Choosing N-representability conditions beyond P, Q and G: 6 electrons in 5 orbitals of nitrosyl chloride

Nitrosyl chloride (ClNO, SMILES O=NCl). Bond lengths in Å: O–N 1.16; N–Cl 1.79. We keep 6 electrons in 5 localized RHF/cc-pVDZ orbitals, and freeze the other 26. Filled in the mean field: 1 = sp(N), 2 = σ(N–Cl), 3 = π(O–N). Empty: 4 = π*(O–N), 5 = σ*(N–Cl).

H = Σ h_pq E_pq + ½ Σ (pq|rs)(E_pq E_rs − δ_qr E_ps), where E_pq = a_p†a_q + b_p†b_q, and a and b annihilate up and down electrons. Our bounds are for this finite model, defined by these rounded integrals, with h_pq = h_qp, (pq|rs) = (qp|rs) = (rs|pq) and all others zero. All energies are in millihartree.
h11 = −3411, h22 = −3045, h33 = −2899, h44 = −2745, h55 = −2533, h12 = −246, h15 = −34, h25 = −554, h34 = 393
(11|11) = 815, (11|22) = 471, (11|33) = 460, (11|44) = 558, (11|55) = 514, (22|22) = 614, (22|33) = 372, (22|44) = 421, (22|55) = 535, (33|33) = 601, (33|44) = 574, (33|55) = 412, (44|44) = 604, (44|55) = 464, (55|55) = 532
(12|12) = 33, (13|13) = 33, (14|14) = 71, (15|15) = 52, (23|23) = 9, (24|24) = 14, (25|25) = 151, (34|34) = 181, (35|35) = 11, (45|45) = 20
(11|12) = 6, (11|15) = −22, (11|25) = 170, (11|34) = −161, (22|12) = 47, (22|15) = 50, (22|25) = 36, (22|34) = −92, (33|12) = 4, (33|15) = −13, (33|25) = 112, (33|34) = 54, (44|12) = 14, (44|15) = −3, (44|25) = 135, (44|34) = −20, (55|12) = 28, (55|15) = 27, (55|25) = 81, (55|34) = −85
(12|15) = 38, (12|25) = 15, (12|34) = −11, (13|14) = −47, (13|23) = 6, (13|24) = −8, (13|35) = 4, (13|45) = −8, (14|23) = −9, (14|24) = 13, (14|35) = −7, (14|45) = 12, (15|25) = −3, (15|34) = −8, (23|24) = −10, (23|35) = 8, (23|45) = −11, (24|35) = −10, (24|45) = 15, (25|34) = −48, (35|45) = −10

How cheaply can we bound the energy E of the lowest singlet to within 0.7? The variational 2-RDM (two-electron reduced density matrix) lower bound, or bootstrap, is a semidefinite program. Its unknowns are the one- and two-body moments (expectation values), and it minimizes ⟨H⟩ under conditions that the true state meets. The moments that it finds, the minimizer, need not be those of any state. They can be taken real, and averaged over spin rotations and the changes of orbitals' signs that leave H unchanged. We start with the sum rules ⟨N⟩ = 6, ⟨E_pq N⟩ = 6⟨E_pq⟩ and ⟨S²⟩ = 0, and with ⟨O†O⟩ ≥ 0 for every O that removes two electrons (the P condition), adds two (Q) or moves one (G). At each step we try further conditions, going on to larger ones, up to a limit, if none gains much. We shortlist them by their results, and from that list keep the cheapest that meets the target, or else the cheapest that gains at least half as much as the best.

For orbital 1, say, α1 = a1†a1, β1 = b1†b1, α1′ = 1 − α1, n1 = E11, m1 = 2 − n1, S1 is its spin, and z1, s1 and d1 project on zero, single and double occupation. A configuration lists the number of electrons in each orbital. The upper bound comes from a truncated configuration-interaction (CI) trial state, here CI in the configurations 22200, 22020, 20202, 21111, 02220, 02202, 11202, 20022, 22110, 12111, 02022 and 12201, at −11684.94. Its main configurations, with their weights rounded down, are 22200 93.4%, 22020 4.0%, 20202 1.4%, 21111 0.26%, 02220 0.25%, 02202 0.15%. We build several such states with the help of full CI, which is affordable here, and pick one with a small error. Full CI also guides the search, by showing how much is left to gain. Numbers are computed in floating point unless they are called proved. Proved bounds are rounded outwards. Unproved energies and gains can be off by 1 in their last digit, as we round them so that they add up. Working uses the printed numbers, an expectation value given without working uses the unrounded moments, and a 0 may be a small number rounded.

Step 1. P, Q and G give −11688.39, which leaves a gap of 3.45. We show a few of the moments, rounded, in units of 10⁻⁴. We mostly pick ones that differ a lot from the trial state's, or that a test below depends on.
moment | meaning | trial state | minimizer
d5 | σ*(N–Cl) doubly occupied | 181 | 206
m1n5 | holes in sp(N) times electrons in σ*(N–Cl) | 94 | 163
m2n5 | holes in σ(N–Cl) times electrons in σ*(N–Cl) | 658 | 747
m3n5 | holes in π(O–N) times electrons in σ*(N–Cl) | 59 | 185
n4n5 | electrons in π*(O–N) times electrons in σ*(N–Cl) | 59 | 244
E32E54 | electrons from σ(N–Cl) to π(O–N) and from π*(O–N) to σ*(N–Cl) | 288 | 502
E42E53 | electrons from σ(N–Cl) to π*(O–N) and from π(O–N) to σ*(N–Cl) | 53 | 560
Against the trial state, the minimizer changes the terms of H that move no electrons by +5.2. Among the others, it saves most on moving two electrons from σ(N–Cl) and π(O–N) to π*(O–N) and σ*(N–Cl) (−2.3), then a pair from σ(N–Cl) to σ*(N–Cl) (−1.5), then a pair from sp(N) to σ*(N–Cl) (−1.3).
With K = n4 + n5 electrons excited, ⟨K(K − 1)⟩/⟨K⟩ would be 1 for double excitations alone. It is 1.04 in the trial state and 1.29 in the minimizer, whose excitations come in larger bunches.

To find the numbered tests, we scan thousands of simple inequalities at the minimizer, and pick a few that it breaks, favouring short ones with a large estimated gain.

(1) X = α1′ + α2′ + β2′ − β5 takes integer values, so X(X − 1) ≥ 0.
⟨½X(X − 1)⟩ = ⟨β5 + α1′α2′ + α1′β2′ − α1′β5 + α2′β2′ − α2′β5 − β2′β5⟩ = 219 + 11 + 16 − 42 + 165 − 184 − 190 = −5, which is impossible. The trial state gives 0.7.

Erdahl's T2 condition is ⟨O†O + OO†⟩ ≥ 0 for any sum O of products of a creator followed by two annihilators. The three-body terms cancel.
(2) This tests the amplitude for moving two electrons from σ(N–Cl) and π*(O–N) to π(O–N) and σ*(N–Cl) with the T2 operators u = b5†a2a5, v = b4†a3a5 and w = b5†a3a4, writing (u,v) for ⟨u†v + vu†⟩.
(u,u) = ⟨α2α5β5′ + α2′α5′β5⟩ = ⟨α5 − α2′α5 + α2′β5 − α5β5⟩ = 219 − 190 + 184 − 206 = 7
(v,v) = ⟨α3β4′α5 + α3′β4α5′⟩ = ⟨α5 + α3′β4 − α3′α5 − β4α5⟩ = 219 + 442 − 45 − 67 = 549
(w,w) = ⟨α3α4β5′ + α3′α4′β5⟩ = ⟨α4 − α3′α4 + α3′β5 − α4β5⟩ = 490 − 450 + 47 − 67 = 20
(u,v) = ⟨−a3†b5†b4a2⟩ = −112
(u,w) = ⟨a2†a5†a4a3⟩ = 0
(v,w) = ⟨−a5†b5†b4a4⟩ = −29
For O = 5u + v + w, (O,O) = 25(7) + 549 + 20 + 10(−112) + 10(0) + 2(−29) = −434, which is impossible. The trial state gives 225. Mixing in 434/659 ≈ 66% of the trial state would repair it, so alone it can close at most that much of the gap.

T1 is like T2, but for products of three annihilators. Braces limit O to some orbitals. Three sets in braces give the orbitals for each of O's three factors. Doublet or quartet limits O to that spin. We can ask that a few orbitals have a positive reduced density matrix, with only the electron numbers and spins that the other orbitals can complete. Its higher moments are new unknowns, shared with any other condition on those orbitals. A triangle inequality says that the probabilities of an occupation pattern on three spin orbitals and of its opposite have a nonnegative sum.
A condition's cost is its number of Lagrange multipliers: one for an equation or inequality, and r(r + 1)/2 for each spin block with r rows, which makes 1000 for P, Q and G. Its least eigenvalue is that of its matrix at the current minimizer, in the moments' units, with a row for each distinct product of operators. Its gain is the rise in the bound when we add it and solve again. A density matrix has a row for each allowed state. Higher moments are chosen to make the least eigenvalue as large as possible, even where kept conditions share them.
To search for good orbitals for a type of condition, we estimate the gains of many choices, solve with up to three of the most promising, and list the best. Other candidates may just take the orbitals of a numbered test. In all we solve with 17 conditions, and list 10.
condition | cost | least eigenvalue | gain
(2) alone | 1 | – | 0.28
(2) with any coefficients | 6 | −16 | 0.31
(1) for every choice of orbitals | 30 | – | 0.02
T1 on {1,2,5} | 37 | −16 | 0.57
quartet T2 on {1,2,3} | 45 | −7.4 | 0.19
quartet T1 | 55 | 0 | 0.00
doublet T2 on {3,4}†{2,5}{1,2,5} | 136 | −42 | 0.68
T2 on {3,4,5}†{5}{2,3,5} | 141 | −24 | 0.42
density matrices of all pairs | 150 | −1.4 | 0.04
all triangle inequalities | 240 | −3.5 | 0.01
We keep T1 on {1,2,5}, and the gap falls to 2.88.

Step 2.
moment | meaning | trial state | minimizer
d5 | σ*(N–Cl) doubly occupied | 181 | 210
m3n5 | holes in π(O–N) times electrons in σ*(N–Cl) | 59 | 199
n4n5 | electrons in π*(O–N) times electrons in σ*(N–Cl) | 59 | 226
E32E54 | electrons from σ(N–Cl) to π(O–N) and from π*(O–N) to σ*(N–Cl) | 288 | 485
E42E53 | electrons from σ(N–Cl) to π*(O–N) and from π(O–N) to σ*(N–Cl) | 53 | 483
⟨K(K − 1)⟩/⟨K⟩ is 1.29, against 1.04 in the trial state.

(3) This tests the amplitude for moving two electrons from σ(N–Cl) and π*(O–N) to π(O–N) and σ*(N–Cl) with the T2 operators u = b5†a2a5, v = b2†a2a5 and w = b4†a3a5.
(u,u) = ⟨α2α5β5′ + α2′α5′β5⟩ = ⟨α5 − α2′α5 + α2′β5 − α5β5⟩ = 220 − 184 + 177 − 210 = 3
(v,v) = ⟨α2β2′α5 + α2′β2α5′⟩ = ⟨α2′ − α2′β2′ − α2′α5 + β2′α5⟩ = 184 − 162 − 184 + 177 = 15
(w,w) = ⟨α3β4′α5 + α3′β4α5′⟩ = ⟨α5 + α3′β4 − α3′α5 − β4α5⟩ = 220 + 439 − 48 − 61 = 550
(u,v) = ⟨b5†b2α2′ − b5†b2α5⟩ = −3 − (−1) = −2
(u,w) = ⟨−a3†b5†b4a2⟩ = −106
(v,w) = ⟨−a2†b4†b2a3⟩ = −5
For O = 6u + v + w, (O,O) = 36(3) + 15 + 550 + 12(−2) + 12(−106) + 2(−5) = −633, which is impossible. The trial state gives 202. So alone it can close at most 633/835 ≈ 76% of the gap.

(4) The spin of σ*(N–Cl) can't pair fully with σ(N–Cl) and π*(O–N) at once. They have spin j ≤ 1, and its product with a spin ½ is at least −(j + 1)/2. So S5·(S2 + S4) ≥ −s5.
⟨s5 + S2·S5 + S4·S5⟩ = 19 + (−10) + (−13) = −4, which is impossible. The trial state gives 1.3. So alone it can close at most 4/5.3 ≈ 75% of the gap.

We solve with 14 conditions, and list 7.
condition | cost | least eigenvalue | gain
(3) alone | 1 | – | 0.35
(4) alone | 1 | – | 0.00
density matrix of {3,4} | 15 | −0.54 | 0.01
quartet T2 on {1,2,3} | 45 | −5.2 | 0.09
quartet T1 | 55 | 0 | 0.00
quartet T2 on {1,2,3,4}†{3,5}{4,5} | 78 | −19 | 0.48
doublet T2 on {3,4}†{2,5}{3,4} | 136 | −49 | 0.52
We keep (3) alone, and the gap falls to 2.53.

Step 3.
moment | meaning | trial state | minimizer
z1 | sp(N) empty | 41 | 60
m3n5 | holes in π(O–N) times electrons in σ*(N–Cl) | 59 | 165
n4n5 | electrons in π*(O–N) times electrons in σ*(N–Cl) | 59 | 210
E21² | a pair from sp(N) to σ(N–Cl) | 98 | 142
E52E43 | electrons from σ(N–Cl) to σ*(N–Cl) and from π(O–N) to π*(O–N) | 857 | 1011
⟨K(K − 1)⟩/⟨K⟩ is 1.25, against 1.04 in the trial state.

(5) This tests the amplitude for moving a pair from sp(N) to σ(N–Cl) with the T2 operators u = b1†a1a2, v = b1†a2a5 and w = b2†a1a5.
(u,u) = ⟨α1β1′α2 + α1′β1α2′⟩ = ⟨β1′ − α1′β1′ + α1′α2′ − β1′α2′⟩ = 68 − 60 + 7 − 15 = 0
(v,v) = ⟨β1′α2α5 + β1α2′α5′⟩ = ⟨α2′ − β1′α2′ + β1′α5 − α2′α5⟩ = 181 − 15 + 48 − 180 = 34
(w,w) = ⟨α1β2′α5 + α1′β2α5′⟩ = ⟨α1′ − α1′β2′ − α1′α5 + β2′α5⟩ = 68 − 15 − 46 + 170 = 177
(u,v) = ⟨−a5†a1β1′ + a5†a1α2′⟩ = −(−7) + 3 = 10
(u,w) = ⟨−a5†b1†b2a2⟩ = −6
(v,w) = ⟨−a2†b2†b1a1⟩ = −71
For O = 5u − 3v − w, (O,O) = 25(0) + 9(34) + 177 − 30(10) − 10(−6) + 6(−71) = −183, which is impossible. The trial state gives 87. So alone it can close at most 183/270 ≈ 68% of the gap.

We solve with 31 conditions, and list 12. From a long list like this one we also drop some at random, but never the best of all.
condition | cost | least eigenvalue | gain
(5) alone | 1 | – | 0.05
T1 on {1,3,4} | 37 | −17 | 0.31
(5) for every choice of orbitals | 60 | – | 0.05
quartet T2 on {1,2,3,4}†{3,5}{4,5} | 78 | −10 | 0.19
density matrix of {1,3,4} | 91 | −1.7 | 0.33
doublet T2 on {3,4}†{2,5}{3,4} | 136 | −24 | 0.17
T1 on {1,3,4,5} | 220 | −19 | 0.38
all triangle inequalities | 240 | −0.34 | 0.00
quartet T2 on {2,3,4,5} | 300 | −25 | 0.56
T2 on {1,2,5}†{1,2}{3,4} | 378 | −28 | 0.30
T2 on {1,2,3,4}†{3,4}{3,4,5} | 606 | −14 | 0.39
all of T1 | 875 | −28 | 0.92
We keep quartet T2 on {2,3,4,5}, and the gap falls to 1.97.

Step 4.
moment | meaning | trial state | minimizer
z1 | sp(N) empty | 41 | 56
m1n5 | holes in sp(N) times electrons in σ*(N–Cl) | 94 | 179
n4n5 | electrons in π*(O–N) times electrons in σ*(N–Cl) | 59 | 128
E21 | an electron from sp(N) to σ(N–Cl) | 80 | 92
E51² | a pair from sp(N) to σ*(N–Cl) | −785 | −991
Against the trial state, the minimizer changes the terms of H that move no electrons by +3.54. Among the others, it saves most on moving a pair from sp(N) to σ*(N–Cl) (−1.07), then two electrons from σ(N–Cl) and π(O–N) to π*(O–N) and σ*(N–Cl) (−0.87), then a pair from sp(N) to π*(O–N) (−0.72).

(6) This tests the amplitude for moving an electron from sp(N) to σ(N–Cl) with the T2 operators u = b1†a1a3, v = b2†a1a3, w = b2†a2a3 and x = b1†a2a3.
(u,u) = ⟨α1β1′α3 + α1′β1α3′⟩ = ⟨β1′ − α1′β1′ + α1′α3′ − β1′α3′⟩ = 66 − 56 + 10 − 13 = 7
(v,v) = ⟨α1β2′α3 + α1′β2α3′⟩ = ⟨β2′ − α1′β2′ + α1′α3′ − β2′α3′⟩ = 180 − 13 + 10 − 18 = 159
(w,w) = ⟨α2β2′α3 + α2′β2α3′⟩ = ⟨β2′ − α2′β2′ + α2′α3′ − β2′α3′⟩ = 180 − 157 + 6 − 18 = 11
(x,x) = ⟨β1′α2α3 + β1α2′α3′⟩ = ⟨β1′ − β1′α2′ − β1′α3′ + α2′α3′⟩ = 66 − 13 − 13 + 6 = 46
(u,v) = ⟨−b2†b1 + b2†b1α1′ + b2†b1α3′⟩ = −46 + 12 + (−6) = −40
(u,w) = ⟨−a1†b2†b1a2⟩ = −4
(u,x) = ⟨a2†a1β1′ − a2†a1α3′⟩ = 12 − 1 = 11
(v,w) = ⟨a2†a1β2′ − a2†a1α3′⟩ = 35 − 1 = 34
(v,x) = ⟨−a2†b2†b1a1⟩ = −67
(w,x) = ⟨−b2†b1 + b2†b1α2′ + b2†b1α3′⟩ = −46 + 35 + (−6) = −17
For O = 5u + 2v − 2w + x, (O,O) = 25(7) + 4(159) + 4(11) + 46 + 20(−40) − 20(−4) + 10(11) − 8(34) + 4(−67) − 4(−17) = −181, which is impossible. The trial state gives 59.

We solve with 17 conditions, and list 9.
condition | cost | least eigenvalue | gain
T2 on {1,2}†{3}{1,2} | 46 | −5.9 | 0.10
density matrices of all pairs | 150 | −2.2 | 0.10
T1 on {1,3,4,5} | 220 | −9.5 | 0.20
all triangle inequalities | 240 | 1.5 | 0.00
quartet T2 on {1,2,3,4} | 300 | −13 | 0.39
doublet T2 on {1,2,5}†{3,4}{1,2,5} | 666 | −17 | 0.49
quartet T2 on {1,2,3,5}†{1,3,4,5}{2,3,4,5} | 820 | −14 | 1.03
T2 on {1,2,5}†{3,4}{1,2,5} | 837 | −17 | 0.62
all of T1 | 875 | −19 | 0.78
We keep quartet T2 on {1,2,3,5}†{1,3,4,5}{2,3,4,5}, and the gap falls to 0.94.

Step 5.
moment | meaning | trial state | minimizer
m1 | holes in sp(N) | 99 | 114
n5 | electrons in σ*(N–Cl) | 390 | 414
n4n5 | electrons in π*(O–N) times electrons in σ*(N–Cl) | 59 | 87
E52² | a pair from σ(N–Cl) to σ*(N–Cl) | −2426 | −2458
E52E43 | electrons from σ(N–Cl) to σ*(N–Cl) and from π(O–N) to π*(O–N) | 857 | 911

We solve with 14 conditions, and list 7.
condition | cost | least eigenvalue | gain
quartet T2 on {1,2,3} | 45 | 0.88 | 0.00
T1 on {1,3,4,5} | 220 | −3.6 | 0.04
all triangle inequalities | 240 | 1.4 | 0.00
density matrix of {2,3,4,5} | 475 | −0.34 | 0.27
quartet T2 on {1,3,4,5}†{1,3,4,5}{2,3,4,5} | 820 | −4.2 | 0.11
all of T1 | 875 | −7.4 | 0.11
T2 on {1,2,3,4,5}†{1,5}{2,3,4} | 2295 | −2.1 | 0.05
We keep the density matrix of {2,3,4,5}, and the gap falls to 0.67.

T2′ extends T2 by letting each of its two squares add its own single annihilators, on any of the same orbitals, to O.
These five additions cost 1633, and meet the target. Leaving out each addition in turn would lose 0.01, 0.00, 0.00, 0.65 and 0.27. So quartet T2 on {2,3,4,5}, the costliest that the target can spare, could now be dropped, which would save 300 and leave a gap of 0.67. For comparison, P, Q and G would leave 1.61 with all of T1 at a cost of 875, or 0.52 with all of T2′ at a cost of 10455.

For the conditions that we kept, the Lagrange multipliers write H as a constant plus terms with nonnegative expectation values (a sum-of-squares certificate, too long to print). Rounding them and the trial state, checking in exact arithmetic and rounding the result outwards proves −11685.61 ≤ E ≤ −11684.93.
Evaluating the certificate in the trial state shows where the remaining gap is, rounded so as to add up: 0.06 in P, 0.18 in Q, 0.08 in G, 0.01 in T1 on {1,2,5}, 0.14 in quartet T2 on {1,2,3,5}†{1,3,4,5}{2,3,4,5} and 0.20 in the density matrix of {2,3,4,5}. The other conditions have under 0.01 each. Full CI gives −11685.42, so 0.48 of the gap is the trial state's own error.